Weighted clusters for the spin-1 bilinear-biquadratic model on the rutile net, J = (1, 1), b = −2

Spins 1 sit on the infinite rutile net (six- and three-coordinated sites). Its 3D cell has six sites (A1, A2, B1 to B4), and B3(−1,1,0) is B3 shifted by (−1,1,0) cells. Each cell's twelve bonds form two symmetry classes:
class 1, J₁ = 1: A1–B1, A1–B4, A2–B2, A2–B3(−1,1,0) (making three-site paths)
class 2, J₂ = 1: A1–B2, A1–B2(0,0,−1), A1–B3, A1–B3(0,0,−1), A2–B1(−1,0,0), A2–B1(−1,0,1), A2–B4(0,1,0), A2–B4(0,1,1) (making one-dimensional strands)
H = Σ J [Sᵢ·Sⱼ + b (Sᵢ·Sⱼ)²] counts each bond once, with b = −2 and ħ = 1. Bound the ground-state energy per site, e.

Bounds are rounded outwards (lower ones down, upper ones up). Gaps and percentages come from the printed numbers.

Let c₁, c₂ be the means of ⟨S·S⟩ over each class and q₁, q₂ those of ⟨(S·S)²⟩ over each class. Then e = (2/3)c₁ + (4/3)c₂ − (4/3)q₁ − (8/3)q₂. One bond has S·S = −2, −1, 1 at total spin 0, 1, 2, with levels −10, −3, −1. Term by term, e ≥ −2 × 10 = −20.0000.

Any state bounds e from above. These repeat a unit along the given cell vectors, perhaps with commuting or disjoint gates on top, so that interval arithmetic can evaluate them on the infinite lattice.
optimized unit | repeated by | e ≤
six unentangled spins | (1,0,0) (0,1,0) (0,0,1) | −10 + 10⁻⁶
two 9-site clusters | (1,1,−1) (1,0,1) (0,1,1) | −10.6538
two 9-site clusters joined by six 3-site gates | (1,1,−1) (1,0,1) (0,1,1) | −10.9851

For Anderson's cluster bound, spread one cell's total couplings, 4 for c₁, 8 for c₂, −8 for q₁ and −16 for q₂, over the matching terms in a cluster, to make an operator W. Averaged over its symmetry copies, ⟨W⟩ = 6e in the ground state, so e ≥ λ/6 for its lowest eigenvalue λ. The weights can be tuned, and other terms added with weights that cancel over equivalent places, since neither changes that average. These are six of 41 clusters tried with tuned weights, each the best trade-off of bound and simplicity in its size range, except V, picked as a weaker contrast:
I, A1 with one of its six neighbours and two further sites: A1, B1, A2(1,0,0), A2(1,0,−1)
II, a class-2 bond with three of its seven neighbours: A1, B2, B3, B1, B4
III, A1 with its six neighbours: A1, B1, B4, B2, B3, B2(0,0,−1), B3(0,0,−1)
IV, a class-2 bond with six of its seven neighbours: A1, B2, B3, A1(0,0,1), B2(0,0,−1), B3(0,0,−1), B1, B4
V, a class-2 square with four of its ten neighbours: A1, B2, A1(0,0,1), B3, B1, B4, B1(0,0,1), B4(0,0,1)
VI, A1 with its six neighbours and two further sites: A1, B1, B4, B2, B3, B2(0,0,−1), B3(0,0,−1), A1(0,0,1), A1(0,0,−1)

The table has certified lower bounds on e, with the number of free weights in brackets. The gap is from a row's best bound to the best trial state's energy, relative to 5.6518, that state's depth below the infinite-temperature energy −16/3.
cluster | sites | bonds by class | equal weights | tuned weights | added pair terms | added four-site terms | gap | seconds
I | 4 | 1+2 | −12.9642 | none free | none free | none free | 35% | <0.1
II | 5 | 2+2 | −12.5270 | none free | none free | none free | 27% | 0.1
III | 7 | 2+4 | −11.4126 | none free | none free | none free | 7.6% | 0.1
IV | 8 | 2+6 | −11.9824 | −11.4009 (4) | −11.3952 (8) | −11.3952 (22) | 7.3% | 2
V | 8 | 4+4 | −12.2764 | none free | none free | none free | 23% | 0.1
VI | 9 | 2+8 | −12.3704 | −11.3916 (2) | none free | not run | 7.2% | 1
On VI, tuned weights close 71% of the gap from −12.3704 and added pair terms none. The 7 sites of III beat the 8 of V by 0.8638.

Number the sites of IV from 1 to 8. Each row's terms share its weight evenly.
for | terms | equal weight | mean in a ground state of that W | tuned weight
c₁ | 1–7, 1–8 | 4 | −1.220 | 4
c₂ | 1–2, 1–3 | 8/3 | −0.843 | 4.7
c₂ | 1–5, 1–6 | 8/3 | −0.990 | 3.8
c₂ | 2–4, 3–4 | 8/3 | −1.383 | −0.5
q₁ | 1–7, 1–8 | −8 | 2.537 | −8
q₂ | 1–2, 1–3 | −16/3 | 2.057 | −7.3
q₂ | 1–5, 1–6 | −16/3 | 2.184 | −7.8
q₂ | 2–4, 3–4 | −16/3 | 2.912 | −0.9
Equal weights let q₂ be 2.057 on 1–2 but 2.912 on the equivalent 2–4. Tuning gives these two terms the weights −3.7 and −0.45, and both means become 2.296 in a mixture of the tuned W's lowest states. For total Sᶻ = 2, 3, 4, 5, 6, W's lowest levels are −68.4093, −68.4093, −68.4093, −68.3375, −68.3375, and no other sector goes below the least of them. With these rounded weights, interval Cholesky factorization proves W ≥ −68.4093, so e ≥ −11.4016. The table's −11.4009 comes from a separate certificate, with the weights tuned to seven decimals.

That optimum still tells apart operators that the lattice makes equivalent. Added terms equalize the set below, the best of up to four tried, using one of the four further free weights.
added terms | mean beforehand | weight
S·S on 2–7, 2–8, 3–7, 3–8 | 0.961 | −4.62
S·S on 5–7, 5–8, 6–7, 6–8 | 0.969 | 4.62
The eight earlier weights are now 4, 3.42, 5.33, −0.75, −8, −8.26, −6.47, −1.27. With this rounding, W ≥ −68.3791, so e ≥ −11.3966, a gain of 0.005. The table's −11.3952 comes from a separate certificate, with all eight free weights tuned to seven decimals.

The best lower bound is the table's entry for VI with tuned weights, whose certificate isn't printed. So −11.3916 ≤ e ≤ −10.9851, which is 0.9851 to 1.3916 below the unentangled state's −10. Diagonalizing 12 sites with periods (1,0,0) (0,1,0) (0,0,2) gives an uncertified −11.2703.
uncertified mean | optimum of cluster VI | best trial state | difference × coefficient in e
c₁ | −1.1116 | −1.0800 | 0.0211
c₂ | −1.0835 | −1.0426 | 0.0545
q₁ | 2.3298 | 2.2570 | 0.0971
q₂ | 2.2873 | 2.1996 | 0.2339
The last column adds up to 0.4066, which differs from cluster VI's gap of 0.4065 owing to rounding.

Retuning cluster IV, without added terms, at other values of b gives these bounds, beside its uncertified means:
b | e ≥ | c₁ | c₂ | q₁ | q₂
−3.5 | −18.3389 | −1.07 | −1.05 | 2.34 | 2.31
−3 | −16.0219 | −1.08 | −1.06 | 2.33 | 2.31
−2.5 | −13.7087 | −1.09 | −1.07 | 2.33 | 2.30
−1.5 | −9.1014 | −1.12 | −1.10 | 2.31 | 2.29
−1 | −6.8149 | −1.14 | −1.13 | 2.29 | 2.27
0 | −2.3334 | −1.17 | −1.17 | 2.18 | 2.18
Used as a trial state at another b, the original ground state has energy e + ((2/3)q₁ + (4/3)q₂)(b + 2), which can't be below that row's bound. Since e ≤ −10.9851, b = 0 gives (2/3)q₁ + (4/3)q₂ ≥ (−2.3334 + 10.9851)/2 ≥ 4.325 and b = −3.5 gives (2/3)q₁ + (4/3)q₂ ≤ (−18.3389 + 10.9851)/(−1.5) ≤ 4.903.